The low levels of He₂H₈¹¹⁺ as a centred octagonal pyramid

Nucleus 1 (charge 2) is at (0,0,0); nuclei 2–9 (charge 1) are at height z = 0, 2 from the z axis, at azimuths 0°, 45°, …, 315°; nucleus 10 (charge 2) is at (0,0,2.4). They are held fixed. An electron in ℝ³, at distances r₁, …, r₁₀ from them, has H = −½Δ − 2/r₁ − 1/r₂ − … − 1/r₉ − 2/r₁₀ in atomic units. Which levels lie below −4.205, and in what order?

Bounds are rounded outwards (lower ones down, upper ones up). Gaps come from the printed bounds.

The point group C₈v makes the sites within {2–9} equivalent. Its 7 symmetry sectors are named here by a function that belongs to each, about the centroid, (s) being the invariant one and φ the azimuth; (x,y), (xy) and (cos 3φ) are 2-fold. The second level of (s) is called 2(s). One s orbital on each of the 10 sites spans 3×(s), (x,y), (xy), (cos 3φ) and (cos 4φ), and the 30 p orbitals span 4×(s), 5×(x,y), 3×(xy), 3×(cos 3φ), 2×(cos 4φ), (sin 4φ) and (sin 8φ).

The table gives the distances Rᵢⱼ and, from their unrounded values, the potential of the other charges Zⱼ and ⟨H⟩ (rounded up) in each nucleus's own 1s orbital.
site | to 1 | to 2–9 | to 10 | Σ Zⱼ/Rᵢⱼ | 1s energy
1 | – | 2 (×8) | 2.4 | 4.83 | −6.82
2 | 2 | 1.53 (×2), 2.83 (×2), 3.70 (×2), 4 | 3.12 | 4.45 | −4.71
10 | 2.4 | 3.12 (×8) | – | 3.39 | −5.39

By Birman–Schwinger, the levels below −(2.9)²/2 are as many as the eigenvalues above 2.9 of Σ ZᵢPᵢₙ/n, where Zᵢ is site i's charge and Pᵢₙ projects on its shell n of Sturmians (hydrogen orbitals with exponent 2.9) in the inner product of −½Δ + 4.205. Past shell N, replacing 1/n by 0 can only lower that count, and by 1/(N+1) only raise it. The larger count is finite once 12/(N+1) < 2.9, from N = 4 on. Interval arithmetic gives these numbers of levels in each sector, and of states in all:
N | (s) | (x,y) | (xy) | others | states | time
2 | ≥0 | ≥0 | ≥0 | ≥0 | ≥0 | 6 ms
3 | ≥0 | ≥0 | ≥0 | ≥0 | ≥0 | 7 ms
4 | 1–8 | 0–4 | 0–2 | 0–2 | 1–23 | 30 ms
6 | 3–4 | 1 | 0–1 | 0 | 5–8 | 60 ms
8 | 4 | 1 | 1 | 0 | 8 | 0.2 s
So exactly 8 states, not counting spin, lie below −4.205.

Moving the exponent from 2.9 until a count changes encloses each level E.
level | N=4 (0.1 s) | N=8 (0.3 s) | N=13 (2.8 s) | functions | last gap/(−E)
1(s) | [−8.15, −5.15] | [−6.94, −6.74] | [−6.872, −6.825] | 667 | 0.7%
2(s) | [−8.01, −3.61] | [−5.72, −5.31] | [−5.550, −5.458] | 667 | 2%
3(s) | [−6.11, −3.02] | [−5.10, −4.91] | [−5.039, −4.999] | 667 | 0.8%
4(s) | [−5.3, −2.6] | [−4.62, −4.42] | [−4.554, −4.512] | 667 | 0.9%
1(x,y) | [−5.98, −3.69] | [−5.332, −5.278] | [−5.3182, −5.3094] | 1037 | 0.2%
1(xy) | [−5.61, −2.68] | [−4.61, −4.48] | [−4.578, −4.561] | 1019 | 0.4%
Of 9 pairs of levels in different sectors, these columns order 0, 7 and 9. N = 13 proves 1(s) < 2(s) < 1(x,y) < 3(s) < 1(xy) < 4(s).

The first excitation, to 2(s), costs between 1.27 and 1.42.

With all lengths times 0.5, N = 13 gives 1(s) in [−11.566, −11.553], 2(s) in [−8.593, −8.568], 1(x,y) in [−8.7728, −8.7667], 3(s) in [−7.195, −7.175], 1(xy) in [−6.6312, −6.6224] and 4(s) in [−6.325, −6.306]. So on the way 2(s) crosses 1(x,y).